Lehmann's bounds on three ¹A₁ levels of He₂H₂⁴⁺ (centred triangle, R = 1.5 bohr)

Two electrons move in the continuum around fixed nuclei: He(1), He(2) and H(2) form an equilateral triangle, at a distance R from H(1) at its centre, where R = 1.5. In atomic units Ĥ = h₁ + h₂ + 1/r₁₂, with h = −∇²/2 − 1/r_H(1) − 2/r_He(1) − 2/r_He(2) − 1/r_H(2). Energies omit the nuclear repulsion, 1/1.5 + 2·2/1.5 + 2·2/2.598 + 4/2.598 ≈ 6.413. The point group is C2v, with H(1) at (0, 0, 0.25), He(1) at (0, 1.30, −0.50), He(2) at (0, −1.30, −0.50) and H(2) at (0, 0, 1.75). In the sector ¹A₁ (totally symmetric), the levels are E₀ ≤ E₁ ≤ …, with each multiplet counted once. Enclose the lowest few together.

Energy bounds are rounded outwards (lower ones and ρ down, upper ones up), and certified gaps are rounded up. Heights above E₀ and their percentages come from the printed bounds.

The states of h below −0.85 are counted by the eigenvalues above 1 of its Birman–Schwinger kernel. Expanding that in 2024 Sturmians, with a bound on the rest, shows that eigenvalue number 29 is at most 0.975, so there are only 28: 12×a₁ + 7×b₂ + 6×b₁ + 3×a₂. Gaussian orbitals |i⟩ approximate those, and 3×b₂ + 3×a₁ + b₁ + a₂ more allow for correlation. Bounds on their residuals prove h ≥ Σ eᵢ|i⟩⟨i| − 0.85(1 − P), where P projects on all 36. These are the main ones used below, with their radius about the centre of charge, their mean inverse distance from each kind of centre (which shows where they sit) and their e:

orbital | √⟨r²⟩ | ⟨1/r_H(1)⟩ | ⟨1/r_He(1)⟩ | ⟨1/r_H(2)⟩ | e
1a₁ | 1.33 | 0.98 | 1.04 | 0.47 | −4.096
1b₂ | 1.55 | 0.69 | 1.25 | 0.40 | −3.754
2a₁ | 1.52 | 1.08 | 0.74 | 0.82 | −2.953
3a₁ | 1.86 | 0.80 | 0.63 | 0.69 | −2.299
4a₁ | 2.2 | 0.59 | 0.52 | 0.57 | −1.958
5a₁ | 2.6 | 0.47 | 0.46 | 0.53 | −1.676

Without repulsion a configuration has its bare energy, the sum of its e. A state with an electron outside P is only known to lie above −4.096 − 0.85 = −4.946, a ceiling on every bound from these orbitals. Bazley's projection restores part of the repulsion: by Cauchy–Schwarz, 1/r₁₂ is at least the operator that is (Q r₁₂ Q)⁻¹ on a set Q of configurations and 0 elsewhere, so that replacement lowers every level.

Alone in Q, a configuration is lifted by 1/⟨r₁₂⟩, which is less than its true ⟨1/r₁₂⟩, while the others stay at their bare energies. The lowest few are:

sector | configuration | bare | ⟨r₁₂⟩ | bare + 1/⟨r₁₂⟩ | ⟨1/r₁₂⟩
¹A₁ | (1a₁)² | −4.096 − 4.096 = −8.192 | 1.660 | −7.59 | 0.826
¹A₁ | (1b₂)² | −3.754 − 3.754 = −7.508 | 1.842 | −6.97 | 0.874
¹A₁ | 1a₁ 2a₁ | −4.096 − 2.953 = −7.049 | 1.763 | −6.48 | 0.814
¹A₁ | 1a₁ 3a₁ | −4.096 − 2.299 = −6.395 | 2.053 | −5.91 | 0.707
¹A₁ | 1a₁ 4a₁ | −4.096 − 1.958 = −6.054 | 2.331 | −5.62 | 0.560
¹A₁ | (2a₁)² | −2.953 − 2.953 = −5.906 | 1.868 | −5.37 | 0.746
¹A₁ | 1a₁ 5a₁ | −4.096 − 1.676 = −5.772 | 2.713 | −5.40 | 0.465

That projection supplies a ρ ≤ Eₙ. Take the lowest n Ritz functions ψ of K correlated Gaussians, with upper bounds λ and residuals r = (Ĥ − λ)ψ. If their matrix of (Ĥ − x)(Ĥ − ρ) has k negative eigenvalues, then at least k levels lie between x and ρ, so Eₙ₋ₖ > x. That is Lehmann's bound. Even with half its kinetic energy, h is certified to stay above −6.9. So with T the electrons' kinetic energy and any s > 0, Ĥ + c ≥ (T + s)/2 for c = 13.8 + s/2. Dividing the product by Ĥ + c gives a weighted bound, in which (ρ + c)μ takes the place of ‖r‖² when x is near λ, for a certified μ ≥ 2⟨r|(T + s)⁻¹|r⟩. For comparison, "one by one" estimates the gap from applying that to single functions from the top down, each taking as its ρ the better of the result for the level above and Bazley's bound on it.

¹A₁ has 15·16/2 (a₁⊗a₁) + 10·11/2 (b₂⊗b₂) + 7·8/2 (b₁⊗b₁) + 4·5/2 (a₂⊗a₂) = 213 configurations. With Q made from the lowest orbitals:

orbitals | size of Q | E₀ ≥ | E₁ ≥ | E₂ ≥ | E₃ ≥
1 | 1 | −7.590 | −7.508 | −7.049 | −6.395
2 | 2 | −7.582 | −7.049 | −6.824 | −6.395
3 | 4 | −7.578 | −6.831 | −6.395 | −6.379
4 | 7 | −7.567 | −6.819 | −6.379 | −6.054
6 | 12 | −7.562 | −6.812 | −6.376 | −5.831
9 | 20 | −7.559 | −6.808 | −6.360 | −5.830
13 | 38 | −7.557 | −6.796 | −6.349 | −5.817
28 | 133 | −7.553 | −6.789 | −6.339 | −5.802
32 | 170 | −7.552 | −6.782 | −6.325 | −5.789
36 | 213 | −7.546 | −6.764 | −6.311 | −5.783

Take n = 3, ρ = −5.783, s = 5 and c = 16.3. In brackets is each Ritz value's gap to its weighted lower bound, with both rounded outwards:

K | λ₀ | λ₁ | λ₂ | seconds
12 | −7.489 (0.429) | −6.669 (1.118) | −6.198 (1.308) | 0.4
24 | −7.516 (0.117) | −6.705 (0.389) | −6.231 (0.674) | 1.0
48 | −7.524 (0.023) | −6.714 (0.057) | −6.250 (0.176) | 3.3
96 | −7.5257 (0.0040) | −6.717 (0.011) | −6.253 (0.034) | 10
192 | −7.52603 (0.00059) | −6.7173 (0.0015) | −6.2544 (0.0040) | 47
384 | −7.526072 (0.000065) | −6.71744 (0.00019) | −6.25456 (0.00060) | 210

At K = 384, the certified gaps compare with the estimates from the matrix's diagonal alone:

level | ‖r‖²/(ρ − λ) | unweighted gap | μ(ρ + c)/(ρ − λ) | weighted gap | one by one
E₀ | 0.131/1.743072 ≈ 0.075 | 0.076 | 1.07×10⁻⁵·10.517/1.743072 ≈ 6.5×10⁻⁵ | 0.000065 | 0.00013
E₁ | 0.139/0.93444 ≈ 0.15 | 0.15 | 1.65×10⁻⁵·10.517/0.93444 ≈ 0.00019 | 0.00019 | 0.00036
E₂ | 0.137/0.47156 ≈ 0.29 | 0.30 | 2.66×10⁻⁵·10.517/0.47156 ≈ 0.00059 | 0.00060 | 0.00059

level | leading configurations (uncertified) | best enclosure | height above E₀
E₀ | (1a₁)² 85%, (1b₂)² 13% | [−7.526137, −7.526072] | —
E₁ | (1b₂)² 64%, 1a₁ 2a₁ 21% | [−6.71763, −6.71744] | [0.808442, 0.808697] (±0.016%)
E₂ | 1a₁ 2a₁ 66%, (1b₂)² 16% | [−6.25516, −6.25456] | [1.270912, 1.271577] (±0.026%)